20 electrons in a two-dimensional parabolic dot

N = 20 electrons have H = Σ½(pᵢ² + rᵢ²) + ΣV(rᵢⱼ) on ℝ², in oscillator units, with V = 0.25/r for each of 190 pair distances r. The ratio of the oscillator length to the effective Bohr radius is thus 0.25. E is the ground-state energy.

Bounds are rounded outwards (lower ones down, upper ones up). Gaps come from the printed numbers.

Filling shells gives 2 × 1 + 4 × 2 + 6 × 3 + 8 × 4 = 60 for V = 0, of which 59 is internal. Keeping fractions x of the internal kinetic energy and y of the trap leaves 59√(xy).

Tangent: convexity in r² gives 1/r ≥ 3/(2 × 2.7) − r²/(2 × 2.7³). Over 190 pairs that uses 20 × 0.25/2.7³ = 0.25403 of the trap, so E ≥ 1 + 59√0.74597 + 71.25/2.7, at least 78.34.

Pairs: give them 0.05 of the kinetic energy and 0.29 of the trap, as 0.1p²/20 + 0.29r²/40 + 0.25/r each. Its levels are certified to be at least 0.1555 if even and 0.1563 if odd, and the Young diagram [2¹⁰] allows the most even pairs, (190 − 80)/2 = 55. So E ≥ 1 + 59√(0.95 × 0.71) + 55 × 0.1555 + 135 × 0.1563 ≥ 79.10. Giving them everything, as Hall and Post do, yields 63.53.

Onsager: centre a countercharge 20 on the centre of mass, ρ = 0, with surface density ∝ √(3.45² − ρ²). In the plane its potential is at least 15π(1 − ρ²/23.805)/3.45, and its self-energy is 120π/3.45. Spreading each electron on a sphere of radius 3.45/√60 costs at most √60/3.45. As field energy is positive, ΣV + 0.28690 × ½Σρᵢ² ≥ 0.25 × (163.909 − 44.904) up to rounding, so E ≥ 1 + 59√0.71310 + 29.751, at least 80.57.

From above, take the closed-shell determinant at internal frequency Ω. By relative quanta q, with 1/r in units of √(πΩ/2):
q | pairs | ⟨1/r⟩ | product
0 | 325/16 | 1 | 20.313
1 | 555/8 | 1/2 | 34.688
2 | 345/16 | 1/2 | 10.781
3 | 195/4 | 3/8 | 18.281
4 | 175/16 | 3/8 | 4.102
5 | 135/8 | 5/16 | 5.273
6 | 35/16 | 5/16 | 0.684
The sum is 94.122, so the energy is 1 + 29.5(Ω + 1/Ω) + 29.491√Ω, and Ω = 0.8 gives E ≤ 87.86.

Relative to the shift 87.86 − 60, the gaps are 34% for the tangent, 31% for pairs and 26% for Onsager, so 80.57 ≤ E ≤ 87.86.

For other N:
N | free | tangent point | tangent bound | radius | Onsager | Ω | upper
10 | 22 | 2.3 | 27.05 | 3.1 | 26.79 | 0.84 | 29.66
19 | 56 | 2.65 | 72.66 | 3.45 | 74.49 | 0.81 | 81.30
21 | 65 | 2.75 | 84.97 | 3.5 | 87.60 | 0.8 | 95.38
40 | 170 | 3.2 | 233.27 | 4.05 | 249.33 | 0.77 | 267.13